A particle in a polyiamond of 27 triangles

·· ▲A ·· ▲B ▼C ▲D ·· ▲E ··
·· ▼F ▲G ▼H ▲I ▼J ▲K ▼L ▲M
▼N ▲O ▼P ▲Q ▼R ▲S ▼T ▲U ··
·· ▼V ▲W ▼X ·· ▼Y ▲Z ▼a ··

These equilateral triangles of side 1 are joined along their common edges. Bound the lowest eigenvalue λ₁ of the continuum −∇² with hard walls. Which corners limit the accuracy?

Bounds are rounded outwards (lower ones down, upper ones up), and the tabulated levels μ are rounded down. Gaps come from the printed bounds.

The area is 27√3/4, so Faber–Krahn gives λ₁ ≥ 1.554. Along the three lattice directions, chord lengths ℓ are at most (4, 4, 4) in H, I, J and R; (4, 4, 3) in G, K, P, Q, S and T; (4, 4, 2) in B, C, D, O and U. Each chord costs at least π²/ℓ², |∇ψ|² is 2/3 of the three squared derivatives' sum, and no triangle, listed or not, has a smaller Σ1/ℓ² than the first, so λ₁ ≥ (2π²/3)(1/16 + 1/16 + 1/16) ≥ 1.233.

Crouzeix–Raviart functions are linear on each triangle and match only at edge midpoints. Their lowest level μ obeys μu = 16u − 4s, where s sums u over the other edges of an edge's two triangles. By Collatz–Wielandt, the largest s/u for any positive u on the 31 inner edges bounds μ from below:

edge | u | s | s/u ≤
AF | 10 | 32 | 3.200
BC | 15 | 37 + 15 = 52 | 3.467
BH | 37 | 15 + 52 + 64 = 131 | 3.541
CD | 15 | 15 + 38 = 53 | 3.534
DJ | 38 | 15 + 65 + 54 = 134 | 3.527
EL | 15 | 38 + 15 = 53 | 3.534
FG | 32 | 10 + 52 + 51 = 113 | 3.532
GH | 52 | 37 + 32 + 51 + 64 = 184 | 3.539
GP | 51 | 32 + 52 + 41 + 55 = 180 | 3.530
HI | 64 | 37 + 52 + 65 + 73 = 227 | 3.547
IJ | 65 | 38 + 64 + 73 + 54 = 229 | 3.524
IR | 73 | 64 + 65 + 65 + 64 = 258 | 3.535
JK | 54 | 38 + 65 + 38 + 50 = 191 | 3.538
KL | 38 | 15 + 54 + 50 + 15 = 134 | 3.527
KT | 50 | 54 + 38 + 52 + 32 = 176 | 3.520
LM | 15 | 15 + 38 = 53 | 3.534
NO | 18 | 41 + 20 = 61 | 3.389
OP | 41 | 51 + 18 + 20 + 55 = 144 | 3.513
OV | 20 | 18 + 41 + 10 = 69 | 3.450
PQ | 55 | 51 + 41 + 65 + 38 = 195 | 3.546
QR | 65 | 73 + 55 + 38 + 64 = 230 | 3.539
QX | 38 | 55 + 65 + 14 = 134 | 3.527
RS | 64 | 73 + 65 + 52 + 37 = 227 | 3.547
ST | 52 | 50 + 64 + 37 + 32 = 183 | 3.520
SY | 37 | 64 + 52 + 13 = 129 | 3.487
TU | 32 | 50 + 52 + 11 = 113 | 3.532
Ua | 11 | 32 + 7 = 39 | 3.546
VW | 10 | 20 + 14 = 34 | 3.400
WX | 14 | 38 + 10 = 48 | 3.429
YZ | 13 | 37 + 7 = 44 | 3.385
Za | 7 | 11 + 13 = 24 | 3.429

So μ ≥ 16 − 4×227/64 = 29/16, from HI and RS. Liu's bound 1/λ₁ ≤ 1/μ + (0.1893h)² allows for what such functions miss on triangles of side h. With h = 1 it gives λ₁ ≥ 1.701. From above, take a continuous piecewise linear ψ with these values on the lattice with h = 1/2, where dots lie on the wall:

         ·       ·   ·   ·       ·
       ·   ·   ·   5   5   ·   ·   ·
     ·   1   ·   9  12   9   ·   1   ·
       ·   4  11  16  16  11   5   1   ·
 ·   ·   ·  10  16  18  16  10   ·   ·   ·
   ·   2   7  12  13  13  12   6   ·
     ·   4   7   7   ·   7   7   3   ·
       ·   3   3   ·   ·   3   3   ·
         ·   ·   ·       ·   ·   ·

With Σψ² = 3162 and Σψψ′ = 7953 over neighbouring pairs, λ₁ ≤ 32(9486 − 7953)/(9486 + 7953) ≤ 2.814. On finer meshes, the same two methods give:

h | edges | μ | lower | upper | gap/upper | time
1/2 | 143 | 2.1978 | 2.155 | 2.806 | 23% | 20 ms
1/4 | 610 | 2.3416 | 2.329 | 2.582 | 9.8% | 30 ms
1/8 | 2516 | 2.404 | 2.400 | 2.503 | 4.1% | 70 ms
1/16 | 10216 | 2.430 | 2.429 | 2.473 | 1.8% | 0.7 s (also bounding λ₂ to λ₅)

The finest mesh also proves λ₂ ≥ ρ = 4.61. For a normalized trial state u of energy Λ < ρ and a field σ with div σ = −Λu, let η² = ∫|σ − ∇u|². Lehmann–Goerisch gives 1/λ₁ ≤ 1/Λ + ρη²/(Λ²(ρ − Λ)).

degree | triangles | η² | lower | upper Λ | gap/upper | time
2 | 108 | 0.0819 | 2.33 | 2.5073 | 7.1% | 30 ms
4 | 108 | 0.022 | 2.418 | 2.465 | 1.9% | 50 ms
2 | 240, graded | 0.011 | 2.437 | 2.461 | 0.98% | 20 ms
4 | 372, graded | 0.00010 | 2.45075 | 2.450973 | 0.0091% | 80 ms

At a corner of angle θ, ψ grows as r to the power 180°/θ. With degree 4 and no grading, the small triangles that touch singular corners hold these shares of η²:

corner shared by | angle | exponent | share
QRSXY | 300° | 3/5 | 39.2%
DEJKL | 300° | 3/5 | 16.4%
FGNOP | 300° | 3/5 | 15.6%
ABFGH | 300° | 3/5 | 15.3%
KLMTU | 300° | 3/5 | 13.0%
the other eight together | – | – | 0.1%

The rest of the mesh holds 0.4%.